Exactly solvable pieces for the spin-3/2 Heisenberg model on the stacked honeycomb lattice, J = (1, 1/3)

Spins 3/2 sit on the infinite stacked honeycomb lattice (identical layers directly above each other). Its 3D cell has two sites (A1, A2), and A2(−1,0,0) is A2 shifted by (−1,0,0) cells. Each cell's five bonds form two symmetry classes:
class 1, J₁ = 1: A1–A2, A1–A2(−1,0,0), A1–A2(0,−1,0) (in a layer, making sheets)
class 2, J₂ = 1/3: A1–A1(0,0,1), A2–A2(0,0,1) (between layers, making chains)
H = Σ J Sᵢ·Sⱼ counts each bond once, with ħ = 1. Bound the ground-state energy per site, e.

Decimal bounds are rounded outwards (lower ones down, upper ones up). Gaps and percentages come from the printed numbers.

Let cₖ be the mean of ⟨S·S⟩ over class k. The classes have 3/2 and 1 bonds per site, so e = (3/2)c₁ + (1/3)c₂. An operator inequality on a small piece, averaged over its symmetry copies, constrains c₁ and c₂ in any state. Minimizing e under such constraints gives a lower bound. A piece's sites are numbered as listed, and a sum of spins shares its letter with its quantum number.

Single bonds allow −15/4 ≤ c₁, c₂ ≤ 9/4, so e ≥ −55/8, with the optimum c = (−15/4, −15/4).

Stars.
(a) On the three-arm star {A1, A2, A2(−1,0,0), A2(0,−1,0)}, K = S₂+S₃+S₄ and T = S₁+K give S₁·K = (1/2)T(T+1) − (1/2)K(K+1) − 15/8, with minimum −33/4 at (K, T) = (9/2, 3) (next −27/4 at (7/2, 2), then −21/4 at (5/2, 1)). Its three bonds of class 1 give 3c₁ ≥ −33/4, which the last optimum's −45/4 violates.
(b) On the four-arm star {A1, A2, A1(0,0,1), A2(−1,0,0), A2(0,−1,0)}, K = S₂+S₃+S₄+S₅ and T = S₁+K give S₁·K = (1/2)T(T+1) − (1/2)K(K+1) − 15/8, with minimum −21/2 at (K, T) = (6, 9/2) (next −9 at (5, 7/2), then −15/2 at (4, 5/2)). Its bonds 1–2, 1–4, 1–5 (class 1) and 1–3 (class 2) give 3c₁ + c₂ ≥ −21/2, which the last optimum's −15 violates.
By (a) and (b), e = (1/6)(3c₁) + (1/3)(3c₁ + c₂) ≥ −11/8 − 7/2 = −39/8, now at c = (−11/4, −9/4).

Complete multipartite pieces.
(c) On the square {A1, A2(0,0,1), A2, A1(0,0,1)} (opposite corners first), K = S₁+S₂, L = S₃+S₄ and T = K+L give K·L = (1/2)T(T+1) − (1/2)L(L+1) − (1/2)K(K+1), with minimum −12 at (K, L, T) = (3, 3, 0) (next −11 at (3, 3, 1)). Its bonds 1–3, 2–4 (class 1) and 1–4, 2–3 (class 2) give 2c₁ + 2c₂ ≥ −12, which the last optimum's −10 satisfies.
They gain nothing, as c = (−11/4, −9/4) still satisfies the one inequality kept for these pieces.

Trial states give upper bounds.
Put A2 down and A1 up, reversing with each step along the third axis. Then 3 of 3 and 2 of 2 bonds are antiparallel, so c = (−9/4, −9/4) and e ≤ −33/8 = −4.125.
On each antiparallel bond of class 1, with i up and j down, now apply exp(−2iθ SˣᵢSʸⱼ), and write s = sin θ, u = cos θ. These gates commute, and a partner of spin S shortens a site's mean spin by u^(2S). Summing 2S over a site's partners gives m = 9. With g = uᵐ⁻¹, a gated bond's ⟨S·S⟩ is multiplied by gᵢgⱼ + s(gᵢ + gⱼ), and any other's by u^(2S) for each partner that its ends don't share:
  c₁ = −(9/4)u¹⁶ − (9/2)su⁸
  c₂ = −(9/4)u¹⁸
At s = 0.1, c ≈ (−2.508444, −2.055414) and e ≤ −4.4478.

Each row keeps the pieces above it, except in the last column. Gaps run from the exact fractions above to the −4.4478 of the gated state, relative to its magnitude.
pieces added | inequalities kept for these pieces (the strongest for each left side) | e ≥ | gap | e ≥ from these and single bonds
single bonds | 4 | −6.8750 | 55% | −6.8750
stars | 7 | −4.8750 | 9.6% | −4.8750
complete multipartite pieces | 1 | −4.8750 | 9.6% | −6.3750
The last column also rests on:
  for complete multipartite pieces, e = (7/6)c₁ + (1/6)(2c₁ + 2c₂) ≥ −35/8 − 2 = −51/8
Of the inequalities kept in all rows together, five aren't printed above, as no bound in the table needs them.

So −4.8750 ≤ e ≤ −4.4478. The gated state leaves slack 0.7247 in (a) and 0.9193 in (b). Multiplied by 1/6 and 1/3, that is 28% and 72% of the gap of 0.4272. With e ≤ −4.4478, the inequalities above force −2.750 ≤ c₁ ≤ −2.131; c₂ ≤ −0.968.

Varying J₂ alone also uses:
  c₁ + 2c₂ ≥ −33/4, from equal weights on the three-arm star {A1, A2, A1(0,0,1), A1(0,0,−1)}
  3c₁ + 2c₂ ≥ −51/4, from equal weights on the five-arm star {A1, A2, A1(0,0,1), A1(0,0,−1), A2(−1,0,0), A2(0,−1,0)}
The bound is then a broken line:
J₂ | optimal c | e ≥
0 to 1 | (−11/4, −9/4) | −33/8 − (9/4)J₂
1 to 2 | (−9/4, −3) | −27/8 − 3J₂